13 repelling beads joined by 15 springs into two beads bridged by strands of 1, 4, 5 and 5 springs

Classical beads a to m move in three dimensions. Each of the springs ab, ai, bc, cd, cg, cm, de, dh, dj, ef, fg, hi, jk, kl, lm has the energy r²/2, and each of the 78 pairs of beads adds 1/r, r being their distance. Springs can cross. Enclose the lowest energy E₀.

Bounds are rounded outwards (lower ones down, upper ones up), the best c down, and energies in other dimensions up. Gaps come from the printed bounds.

For any w > 0, 1/r ≥ m(w) − wr²/2 with m = (3/2)w^(1/3), and equality at w = 1/r³. Giving each pair a weight w leaves Σ m(w) plus a quadratic form in the positions, with the matrix Ω = L − L(w), where L is the springs' graph Laplacian and L(w) that of the weights. So Ω ⪰ 0 proves E₀ ≥ Σ m(w).

Equal weights. The degrees are 2, 2, 4, 4, 2, 2, 2, 2, 2, 2, 2, 2, 2, and det(λ − L) = λ(λ² − 3λ + 1)(λ² − 5λ + 5)(λ⁴ − 10λ³ + 33λ² − 40λ + 13)(λ⁴ − 12λ³ + 47λ² − 70λ + 33). Its lowest nonzero root, 0.382, must cover the eigenvalue 13w of L(w), so w = 0.02938 (rounded down) and E₀ ≥ 36.10.

Paths. There are 15, 23, 24, 14, 2 pairs at graph distances D = 1, 2, 3, 4, 5. Try w = c/D³. By Cauchy–Schwarz a pair's r² is at most D times the sum of r² along a shortest path, so it loads each spring there by c/D², shared equally among such paths. The loads, divided by c, are
cd: 1 + 6/4 + 9/9 + 4/16 + (2/3)/25 = 3.7767
bc cm dh dj: 1 + 4/4 + (15/2)/9 + 5/16 + 1/25 = 3.1858
cg de: 1 + 4/4 + 6/9 + 4/16 = 2.9167
ab hi jk lm: 1 + 2/4 + (7/2)/9 + 4/16 + 1/25 = 2.1789
ef fg: 1 + 2/4 + 2/9 + 2/16 = 1.8472
ai kl: 1 + 2/4 + (3/2)/9 + 2/16 + (2/3)/25 = 1.8183
Loads up to 1 keep Ω ⪰ 0, so c ≈ 0.2648. The unrounded c gives m ≈ 0.9632, 0.4816, 0.3211, 0.2408, 0.1926 and E₀ ≥ 36.98. Testing Ω directly allows c = 0.4332, for 43.58.

Free weights. E is convex in the Gram matrix of the beads, so its minimum in 12 dimensions is easy to find, and its unrounded distances give the best w, here rounded down.
pairs | D | r | w | m
ab hi jk lm | 1 | 1.331 | 0.424 | 1.12689
ai kl | 1 | 1.248 | 0.514 | 1.20156
bc cm dh dj | 1 | 1.598 | 0.245 | 0.93860
cd | 1 | 1.636 | 0.228 | 0.91637
cg de | 1 | 1.505 | 0.293 | 0.99628
ef fg | 1 | 1.245 | 0.518 | 1.20467
ac cl di dk | 2 | 2.744 | 0.0483 | 0.54627
ah bi jl km | 2 | 2.194 | 0.0946 | 0.68347
bd ch cj dm | 2 | 2.558 | 0.0597 | 0.58625
bg eh ej gm | 2 | 2.613 | 0.056 | 0.57388
bm hj | 2 | 2.749 | 0.0481 | 0.54551
ce dg | 2 | 2.323 | 0.0797 | 0.64552
cf df | 2 | 2.435 | 0.0692 | 0.61583
eg | 2 | 1.915 | 0.142 | 0.78257
ad ci ck dl | 3 | 3.094 | 0.0337 | 0.48451
ag ei ek gl | 3 | 3.686 | 0.0199 | 0.40648
am bl hk ij | 3 | 3.894 | 0.0169 | 0.38493
be em gh gj | 3 | 3.391 | 0.0256 | 0.44208
bf fh fj fm | 3 | 3.520 | 0.0229 | 0.42596
bh jm | 3 | 2.438 | 0.0689 | 0.61494
bj hm | 3 | 3.675 | 0.0201 | 0.40784
ae el gi gk | 4 | 3.997 | 0.0156 | 0.37480
af fi fk fl | 4 | 4.344 | 0.0121 | 0.34437
aj bk hl im | 4 | 4.267 | 0.0128 | 0.35088
al ik | 4 | 4.872 | 0.00864 | 0.30780
ak il | 5 | 5.029 | 0.00786 | 0.29824
Ω has the diagonal 0.792, 0.905, 2.557, 2.557, 0.733, 0.686, 0.733, 0.905, 0.792, 0.905, 0.792, 0.792, 0.905, and exact elimination finds only the positive pivots 0.792, 0.486, 1.49, 2.26, 0.527, 0.264, 0.05, 0.434, 0.003, 0.172, 0.01, 0.009. So E₀ ≥ 46.052. Weights of 14 digits (0.01 s) give 46.076706, and with the best of 150 descents in 3D,
46.076706 ≤ E₀ ≤ 46.076707.

Relative to the upper bound, the gap is 22% with equal weights, 20% with paths, 5.4% with the best c and under 0.0001% with free weights. The relaxed optimum spans 3 dimensions (numerically), with Σx² = 31.3, 17.5, 10.7 along its principal axes. The best energies found in 1D (68.1291) and in 2D (47.8775) obey the same bound.